A quantum dot of 20 unit cubes in three layers

Layer 1:
· · · ·
A B C D
E F G H
I · · ·

Layer 2:
· · · J
K L M N
O P Q R
S · · ·

Layer 3:
· · · ·
· · · ·
· T · ·
· · · ·

Layers are stacked along z, with x to the right and y up the page. Bound the lowest eigenvalue λ of the continuum −∇² in the union of A to T, with ψ = 0 on its surface. Where is the coarse lower bound's slack?

Bounds are rounded outwards (lower ones down, upper ones up). Gaps come from the printed bounds.

Enlarging the dot lowers λ, so the enclosing 4×4×3 box gives λ ≥ π²(1/16 + 1/16 + 1/9) ≥ 2.330. The ball of the same volume 20, with a radius just under 1.6839, lies lower too (Faber–Krahn), so λ ≥ π²/1.6839² ≥ 3.480. Along a wall-to-wall chord of length ℓ, the kinetic energy is at least π²/ℓ² per unit probability. Summed over the axis-parallel chords through a point, 1/ℓ² is 1/16 + 1/9 + 1/4 = 61/144 in A, E, F, K, N, O, P and R; 1/16 + 1/4 + 1/4 = 9/16 in B, C, D, G, H, L, M and Q; 1/9 + 1/4 + 1 = 49/36 in I and S; 1/9 + 1 + 1 = 19/9 in J and T. So λ ≥ 61π²/144 ≥ 4.180.

A plane section, which costs at least its own lowest level (certified separately), can replace two of the chords. Each cube then pays for its section and for the chord normal to it.

normal | sections and their lower bounds | a cheapest cube | λ ≥
x | AEIKOS 3.56; BFLPT, DHJNR 4.69; CGMQ 4.93 | A: 3.56 + π²/16 | 4.17
y | EFGHOPQRT 2.88; ABCDKLMN 3.08; IS 12.33; J 19.73 | E: 2.88 + π²/9 | 3.97
z | JKLMNOPQRS 3.01; ABCDEFGHI 3.04; T 19.73 | P: 3.01 + π²/9 | 4.10

The inscribed 4×2×2 box ABCDEFGHKLMNOPQR gives λ ≤ 9π²/16 ≤ 5.552. A better trial state mixes the normalized ground states of four boxes, each extended by zero: u₁ on ABCDEFGHKLMNOPQR (4×2×2, level 5.552), u₂ on AEIKOS (1×3×2, level 13.44), u₃ on FPT (1×1×3, level 20.84) and u₄ on JNR (1×3×1, level 20.84). Where they overlap, (∫uᵢuⱼ, ∫∇uᵢ·∇uⱼ) is (0.194, 0.814) for u₁u₂; (0.281, 1.18) for u₁u₃; (0.116, 0.489) for u₁u₄. These are rounded to the safe side, and ψ = 50u₁ + 2u₂ + u₃ + u₄ has ∫ψ² ≥ 2584.5 and ∫|∇ψ|² ≤ 14305.14, so λ ≤ 5.535.

Hersch's method gives each shared face its own number p, and adds p∫ψ² over that face to the energy on one side and −p∫ψ² on the other, which changes nothing in total. Each cube then separates into intervals with these Robin coefficients at their ends (∞ at walls), and λ is at least the lowest cube's level. The table gives each interval's two coefficients and its ground state, with rounded constants and coordinates measured within the cube, and adds up the exact levels, each rounded down.

cube | x ends: ground state | y | z | level ≥
A | (∞, −0.73): sin(0.876x) | (−0.11, ∞): sin(1.50(1−y)) | (∞, −0.06): sin(1.53z) | 0.767 + 2.242 + 2.345 = 5.354
B | (0.73, 0.09): cos(0.830x − 0.72) | (−0.05, ∞): sin(1.54(1−y)) | (∞, −0.08): sin(1.52z) | 0.688 + 2.366 + 2.304 = 5.358
C | (−0.09, 0.78): cos(0.708x + 0.13) | (0.01, ∞): sin(1.58(1−y)) | (∞, −0.05): sin(1.54z) | 0.500 + 2.487 + 2.366 = 5.353
D | (−0.78, ∞): sin(0.795(1−x)) | (0.07, ∞): sin(1.61(1−y)) | (∞, −0.17): sin(1.45z) | 0.631 + 2.605 + 2.115 = 5.351
E | (∞, −0.39): sin(1.27x) | (2.64, 0.11): sin(1.23y + 0.43) | (∞, −0.11): sin(1.50z) | 1.622 + 1.502 + 2.242 = 5.366
F | (0.39, 0.06): cos(0.640x − 0.55) | (∞, 0.05): sin(1.60y) | (∞, −0.04): sin(1.54z) | 0.410 + 2.566 + 2.386 = 5.362
G | (−0.06, 0.83): cos(0.754x + 0.079) | (∞, −0.01): sin(1.56y) | (∞, −0.06): sin(1.53z) | 0.568 + 2.447 + 2.345 = 5.360
H | (−0.83, ∞): sin(0.702(1−x)) | (∞, −0.07): sin(1.52y) | (∞, 0.04): sin(1.60z) | 0.492 + 2.325 + 2.546 = 5.363
I | (∞, ∞): sin(πx) | (∞, −2.64): sinh(2.61y) | (∞, −0.08): sin(1.52z) | 9.869 − 6.821 + 2.304 = 5.352
J | (∞, ∞): sin(πx) | (−3.79, ∞): sinh(3.79(1−y)) | (∞, ∞): sin(πz) | 9.869 − 14.335 + 9.869 = 5.403
K | (∞, −0.78): sin(0.795x) | (−0.16, ∞): sin(1.46(1−y)) | (0.06, ∞): sin(1.61(1−z)) | 0.631 + 2.136 + 2.585 = 5.352
L | (0.78, 0.15): cos(0.888x − 0.72) | (−0.25, ∞): sin(1.39(1−y)) | (0.08, ∞): sin(1.62(1−z)) | 0.788 + 1.941 + 2.624 = 5.353
M | (−0.15, 0.65): cos(0.586x + 0.25) | (−0.01, ∞): sin(1.56(1−y)) | (0.05, ∞): sin(1.60(1−z)) | 0.343 + 2.447 + 2.566 = 5.356
N | (−0.65, ∞): sin(0.990(1−x)) | (0.01, 3.79): sin(1.26(1−y) + 0.32) | (0.17, ∞): sin(1.67(1−z)) | 0.979 + 1.583 + 2.795 = 5.357
O | (∞, −0.6): sin(1.05x) | (2.69, 0.16): sin(1.26y + 0.44) | (0.11, ∞): sin(1.64(1−z)) | 1.108 + 1.585 + 2.682 = 5.375
P | (0.6, 0.26): cos(0.883x − 0.60) | (∞, 0.25): sin(1.72y) | (0.04, 3.79): sin(1.28(1−z) + 0.33) | 0.779 + 2.942 + 1.630 = 5.351
Q | (−0.26, 0.82): sin(0.540(1−x) + 0.58) | (∞, 0.01): sin(1.58y) | (0.06, ∞): sin(1.61(1−z)) | 0.291 + 2.487 + 2.585 = 5.363
R | (−0.82, ∞): sin(0.722(1−x)) | (∞, −0.01): sin(1.56y) | (−0.04, ∞): sin(1.54(1−z)) | 0.520 + 2.447 + 2.386 = 5.353
S | (∞, ∞): sin(πx) | (∞, −2.69): sinh(2.66y) | (0.08, ∞): sin(1.62(1−z)) | 9.869 − 7.097 + 2.624 = 5.396
T | (∞, ∞): sin(πx) | (∞, ∞): sin(πy) | (−3.79, ∞): sinh(3.79(1−z)) | 9.869 + 9.869 − 14.335 = 5.403

Hence λ ≥ 5.351, set by D and P, which beats the planes' 4.17. Subdividing tightens this. Each row below uses the optimal p on its grid for the lower bound, and Rayleigh–Ritz with piecewise triquadratic functions for the upper one. Graded parts grow as 1:3:5 from both ends.

parts per side | numbers p | functions | lower | upper | gap/upper | time
1 | 33 | 73 | 5.359 | 5.509 | 2.7% | 10 ms
2 equal | 372 | 891 | 5.391 | 5.461 | 1.3% | 60 ms
4 equal | 3408 | 8599 | 5.420 | 5.452 | 0.59% | 0.8 s
4 graded | 3408 | 8599 | 5.429 | 5.451 | 0.40% | 0.8 s
6 graded | 11988 | 30803 | 5.438 | 5.449 | 0.20% | 8.2 s

With undivided cubes, the best p makes all 20 levels equal, and their Lagrange multipliers act as probabilities. On the best trial state the 20 inequalities have a total slack of 5.449 − 5.359 ≈ 0.090. The shares, uncertified, are:

cube | multiplier | trial probability | slack
P | 13.1% | 11.8% | 45.8%
L | 10.6% | 10.5% | 3.1%
F | 10.2% | 10.4% | 2.4%
B | 9.9% | 10.0% | 0.2%
Q | 9.1% | 9.6% | 2.1%
M | 9.1% | 9.5% | 0.7%
G | 8.7% | 9.3% | 0.1%
C | 8.8% | 9.3% | 0.1%
O | 3.8% | 3.2% | 14.2%
E | 3.5% | 3.0% | 12.6%
K | 2.5% | 2.5% | 0.1%
A | 2.4% | 2.4% | <0.1%
N | 2.2% | 2.2% | 9.4%
D | 1.9% | 2.0% | 0.4%
R | 1.7% | 2.0% | <0.1%
H | 1.8% | 2.0% | 0.1%
T | 0.3% | 0.1% | 4.7%
S | 0.2% | 0.1% | 1.5%
I | 0.2% | 0.1% | 1.4%
J | <0.1% | <0.1% | 1.1%